Bottom of the lowest band, from local energies, in a square lattice with plane group p4mm

A particle in the infinite continuum has H = −∇² + V, where

V = 1.5 C₁ − 1.5 C₂ + C₃
C₁ = cos x + cos y
C₂ = cos x cos y
C₃ = cos 2x + cos 2y

Lengths are in units of a/2π and energies of (2πħ/a)²/2m, for a square of side a. Reciprocal vectors G = (h, j) have integer entries, and |G|² = h² + j². Bound the least energy E₀, which is measured from V's mean.

Bounds are rounded outwards (lower ones down, upper ones up). Percentages come from the printed numbers.

Term by term V ≥ −(1.5×2 + 1.5×1 + 1×2) = −6.5, and subdividing the cell proves V ≥ v = −2.91. To improve on E₀ ≥ −2.91, write H = (∇ + ∇S)†·(∇ + ∇S) + ε, with S real and periodic. Here ε = V + ∇²S − |∇S|² is the local energy of exp(−S). The first term is nonnegative and annihilates exp(−S), so min ε ≤ E₀ ≤ max ε (Barta).

Build S from C₁, C₂ and C₃. Each symmetrized wave C below has −∇²C = tC, so its coefficient in ∇Cᵢ·∇Cⱼ is that in CᵢCⱼ times (tᵢ + tⱼ − t)/2.

wave | t | size at most
C₁ | 1 | 2
C₂ | 2 | 1
C₃ | 4 | 2
C₄ = cos 2x cos y + cos x cos 2y | 5 | 2
C₅ = cos 2x cos 2y | 8 | 1
C₆ = cos 3x + cos 3y | 9 | 2
C₇ = cos 3x cos y + cos x cos 3y | 10 | 2
C₈ = cos 4x + cos 4y | 16 | 2

C₁² = 1 + 2 C₂ + (1/2) C₃, so |∇C₁|² = 1 − (1/2) C₃
C₁C₂ = (1/2) C₁ + (1/2) C₄, so ∇C₁·∇C₂ = (1/2) C₁ − (1/2) C₄
C₁C₃ = (1/2) C₁ + C₄ + (1/2) C₆, so ∇C₁·∇C₃ = C₁ − C₆
C₂² = 1/4 + (1/4) C₃ + (1/4) C₅, so |∇C₂|² = 1/2 − (1/2) C₅
C₂C₃ = C₂ + (1/2) C₇, so ∇C₂·∇C₃ = 2 C₂ − C₇
C₃² = 1 + 2 C₅ + (1/2) C₈, so |∇C₃|² = 4 − 2 C₈

For S = s₁C₁ + s₂C₂ + s₃C₃, ε has mean −s₁² − 0.5 s₂² − 4 s₃², and its terms include C₁ times 1.5 − s₁ − s₁s₂ − 2 s₁s₃, C₂ times −1.5 − 2 s₂ − 4 s₂s₃ and C₃ times 1 − 4 s₃ + 0.5 s₁².

The coefficients 1.5, −0.75 and 0.25 would make ∇²S cancel V. Tuned for a term-by-term estimate, S = −0.5 C₂ + 0.25 C₃ gives
ε = −0.375 + 1.5 C₁ + 0.125 C₅ − 0.25 C₇ + 0.125 C₈.
The waves add up to at most 3.875 in size, so E₀ ≥ −4.25, which is no better than v.

Tuned for the true minimum, S = 0.75 C₁ − 0.27 C₂ + 0.17 C₃ gives
ε = −0.71455 + 0.6975 C₁ − 0.7764 C₂ + 0.60125 C₃ − 0.2025 C₄ + 0.03645 C₅ + 0.255 C₆ − 0.0918 C₇ + 0.0578 C₈.
At (π, π), ε ≈ −1.82, and subdivision proves −1.83 ≤ ε ≤ 1.7 everywhere.

Since min ε is concave in S, it can be maximized numerically, and then proved by subdivision. The listed waves join S in order of their terms' sizes in the last ε above. The shortfall is measured from the upper end of −1.699925 ≤ E₀ ≤ −1.699924, which Ritz's method and a Schur complement give in 514 fully symmetric functions (the ground state is positive, so it has that symmetry).

waves in S | rounded coefficients of C₁, C₂, C₃ | E₀ ≥ | relative shortfall | time
C₁, C₂ and C₃ | 0.74, −0.26, 0.17 | −1.82 | 7.1% | 36 ms
+ C₄, C₆ | 0.87, −0.25, 0.21 | −1.763 | 3.7% | 50 ms
+ C₅, C₇, C₈ | 0.95, −0.30, 0.25 | −1.725 | 1.5% | 0.1 s
+ 8 more from the previous row's ε | 1.0, −0.33, 0.30 | −1.7073 | 0.43% | 0.5 s
+ 16 more from the previous row's ε | 1.1, −0.36, 0.32 | −1.70077 | 0.050% | 5.3 s

Second-order perturbation theory gives −1.5²×1/1 − 1.5²×(1/4)/2 − 1²×1/4 ≈ −2.781, which is provably too low, by about 64% of |E₀|.

Scale V by λ, and compare the first row's bound and relative shortfall with those of the Schur complement on the 4 functions of least t, which lowers λV among the rest to a floor proved afresh for each λ. Barta's bounds use the unrounded coefficients.

λ | E₀ at most | floor of λV | rounded coefficients in S | Barta | Schur
0.25 | −0.175345 | −0.726 | 0.32, −0.11, 0.060 | −0.240 (37%) | −0.175379 (0.019%)
1 | −1.699924 | −2.91 | 0.74, −0.26, 0.17 | −1.82 (7.1%) | −1.713 (0.77%)
4 | −9.196 | −11.7 | 1.5, −0.63, 0.43 | −9.285 (0.97%) | −10.83 (18%)
16 | −40.59 | −46.5 | 2.8, −1.4, 1.1 | −41.11 (1.3%) | −56.6 (39%)

Barta's bound is the higher only at λ = 4 and 16.